Exactly solvable pieces for the spin-1 Heisenberg model on the kagome lattice with bonds across the hexagons, J = (1, 1/3)

Spins 1 sit on the infinite kagome lattice with bonds across the hexagons. Its 2D cell has three sites (A1 to A3), and A2(0,1) is A2 shifted by (0,1) cells. Each cell's nine bonds form two symmetry classes:
class 1, J₁ = 1: A1–A2, A1–A2(0,1), A1–A3, A1–A3(−1,1), A2–A3, A2–A3(−1,0) (making a connected net)
class 2, J₂ = 1/3: A1–A1(1,0), A2–A2(1,−1), A3–A3(0,1) (diameters of the hexagons, making chains)
H = Σ J Sᵢ·Sⱼ counts each bond once, with ħ = 1. Bound the ground-state energy per site, e.

Decimal bounds are rounded outwards (lower ones down, upper ones up). Gaps and percentages come from the printed numbers.

Let cₖ be the mean of ⟨S·S⟩ over class k. The classes have 2 and 1 bonds per site, so e = 2c₁ + (1/3)c₂. An operator inequality on a small piece, averaged over its symmetry copies, constrains c₁ and c₂ in any state. Minimizing e under such constraints gives a lower bound. A piece's sites are numbered as listed, and a sum of spins shares its letter with its quantum number.

Single bonds allow −2 ≤ c₁, c₂ ≤ 1, so e ≥ −14/3, with the optimum c = (−2, −2).

Stars.
(a) On the four-arm star {A1, A2, A3, A2(0,1), A3(−1,1)}, K = S₂+S₃+S₄+S₅ and T = S₁+K give S₁·K = (1/2)T(T+1) − (1/2)K(K+1) − 1, with minimum −5 at (K, T) = (4, 3) (next −4 at (3, 2), then −3 at (2, 1)). Its four bonds of class 1 give 4c₁ ≥ −5, which the last optimum's −8 violates.
(b) On the six-arm star {A1, A2, A3, A1(1,0), A1(−1,0), A2(0,1), A3(−1,1)}, K = S₂+…+S₇ and T = S₁+K give S₁·K = (1/2)T(T+1) − (1/2)K(K+1) − 1, with minimum −7 at (K, T) = (6, 5) (next −6 at (5, 4), then −5 at (4, 3)). Its bonds 1–2, 1–3, 1–6, 1–7 (class 1) and 1–4, 1–5 (class 2) give 4c₁ + 2c₂ ≥ −7, which the last optimum's −12 violates.
By (a) and (b), e = (1/3)(4c₁) + (1/6)(4c₁ + 2c₂) ≥ −5/3 − 7/6 = −17/6, now at c = (−5/4, −1).

Simplices.
(c) On the triangle {A1, A2, A3}, T = S₁+S₂+S₃ gives S₁·S₂ + S₁·S₃ + S₂·S₃ = (1/2)T(T+1) − 3, with minimum −3 at T = 0 (next −2 at 1, then 0 at 2). Its three bonds of class 1 give 3c₁ ≥ −3, which the last optimum's −15/4 violates.
By (b) and (c), e = (1/6)(4c₁ + 2c₂) + (4/9)(3c₁) ≥ −7/6 − 4/3 = −5/2, now at c = (−1, −3/2).

Complete multipartite pieces gain nothing, as c = (−1, −3/2) still satisfies all 3 inequalities kept for these pieces, which aren't listed here.

Pieces with weighted inner bonds.
(d) On the bow tie {A1, A2, A3, A2(0,1), A3(−1,1)}, K = S₂+S₃, L = S₄+S₅, M = K+L and T = S₁+M give 2S₁·M + S₄·S₅ + S₂·S₃ = T(T+1) − M(M+1) + (1/2)L(L+1) + (1/2)K(K+1) − 6, with minimum −8 at (K, L, M, T) = (1, 1, 2, 1), (1, 2, 3, 2) and (2, 2, 4, 3) (next −7 at (0, 1, 1, 0) and (0, 2, 2, 1)), up to swapping like groups of sites. Its six bonds of class 1, counted with their weights, give 10c₁ ≥ −8, which the last optimum's −10 violates.
(e) On the 7-site piece {A1, A1(1,0), A1(−1,0), A2, A3, A2(0,1), A3(−1,1)}, K = S₄+S₅, L = S₆+S₇, M = S₂+S₃+K+L and T = S₁+M give 2S₁·M + S₆·S₇ + S₄·S₅ = T(T+1) − M(M+1) + (1/2)L(L+1) + (1/2)K(K+1) − 6, with minimum −12 at (K, L, M, T) = (1, 1, 4, 3), (1, 2, 5, 4) and (2, 2, 6, 5) (next −11 at (0, 1, 3, 2) and (0, 2, 4, 3)), up to swapping like groups of sites. Its bonds 1–4, 1–5, 1–6, 1–7, 4–5, 6–7 (class 1) and 1–2, 1–3 (class 2), counted with their weights, give 10c₁ + 4c₂ ≥ −12, which the last optimum's −16 violates.
By (d) and (e), e = (7/60)(10c₁) + (1/12)(10c₁ + 4c₂) ≥ −14/15 − 1 = −29/15, now at c = (−4/5, −1).

Trial states give upper bounds.
Point the spins in a plane, with A1 at 0°, A2 at 120°, A3 at 240°, and turn them by 240° and 120° per cell along the two axes. Then c₁ = cos 120° and c₂ = cos 120°, so e ≤ −7/6 < −1.1666.
Put A3 down and A1 and A2 up, reversing with each step along the second axis. Then 4 of 6 and 2 of 3 bonds are antiparallel, so c = (−1/3, −1/3) and e ≤ −7/9 < −0.7777.
On each antiparallel bond of class 1, with i up and j down, now apply exp(−2iθ SˣᵢSʸⱼ), and write s = sin θ, u = cos θ. These gates commute, and a partner of spin S shortens a site's mean spin by u^(2S). Summing 2S over a site's partners gives m = 4 (A1) and 6 (A2, A3). With g = uᵐ⁻¹, a gated bond's ⟨S·S⟩ is multiplied by gᵢgⱼ + s(gᵢ + gⱼ), and any other's by u^(2S) for each partner that its ends don't share:
  c₁ = (1/3)u⁶ − (1/3)u⁸ − (1/3)u¹⁰ − (1/3)su³ − su⁵
  c₂ = (1/3)u⁸ − (2/3)u¹²
At s = 0.23, c ≈ (−0.51048, −0.21295) and e ≤ −1.0919.
Or isolate the triangle {A1, A2, A3}, repeated in every cell. Rotation-averaged ground states make all other bonds vanish. On {A1, A2, A3}, the levels are those of (c). So e ≤ (−3)/3 = −1.

Each row keeps the pieces above it, except in the last column. Gaps run from the exact fractions above to the −7/6 of the coplanar state, relative to its magnitude.
pieces added | inequalities kept for these pieces (the strongest for each left side) | e ≥ | gap | e ≥ from these and single bonds
single bonds | 4 | −4.6667 | 300% | −4.6667
stars | 6 | −2.8334 | 143% | −2.8334
simplices | 1 | −2.5000 | 114% | −2.6667
complete multipartite pieces | 3 | −2.5000 | 114% | −4.0000
pieces with weighted inner bonds | 14 | −1.9334 | 66% | −1.9334
The last column also rests on:
  3c₁ + c₂ ≥ −6, from equal weights on the square {A1, A2(1,0), A3, A1(1,0)} (opposite corners first)
  for simplices, e = (1/3)c₂ + (2/3)(3c₁) ≥ −2/3 − 2 = −8/3
  for complete multipartite pieces, e = c₁ + (1/3)(3c₁ + c₂) ≥ −2 − 2 = −4
Of the inequalities kept in all rows together, 18 aren't printed above, as no bound in the table needs them.

So −1.9334 ≤ e ≤ −1.1666. The coplanar state, with c = (−1/2, −1/2), leaves slack 3 in (d) and 5 in (e). Multiplied by 7/60 and 1/12, that is 46% and 54% of the gap of 23/30. With e ≤ −7/6, single bonds and the lettered inequalities force −0.800 ≤ c₁ ≤ −0.250.

Varying J₂ alone also uses:
  2c₂ ≥ −3, from equal weights on the two-arm star {A1, A1(1,0), A1(−1,0)}
The bound is then a broken line:
J₂ | optimal c | e ≥
0 to 4/5 | (−4/5, −1) | −8/5 − J₂
4/5 to 2 | (−3/5, −3/2) | −6/5 − (3/2)J₂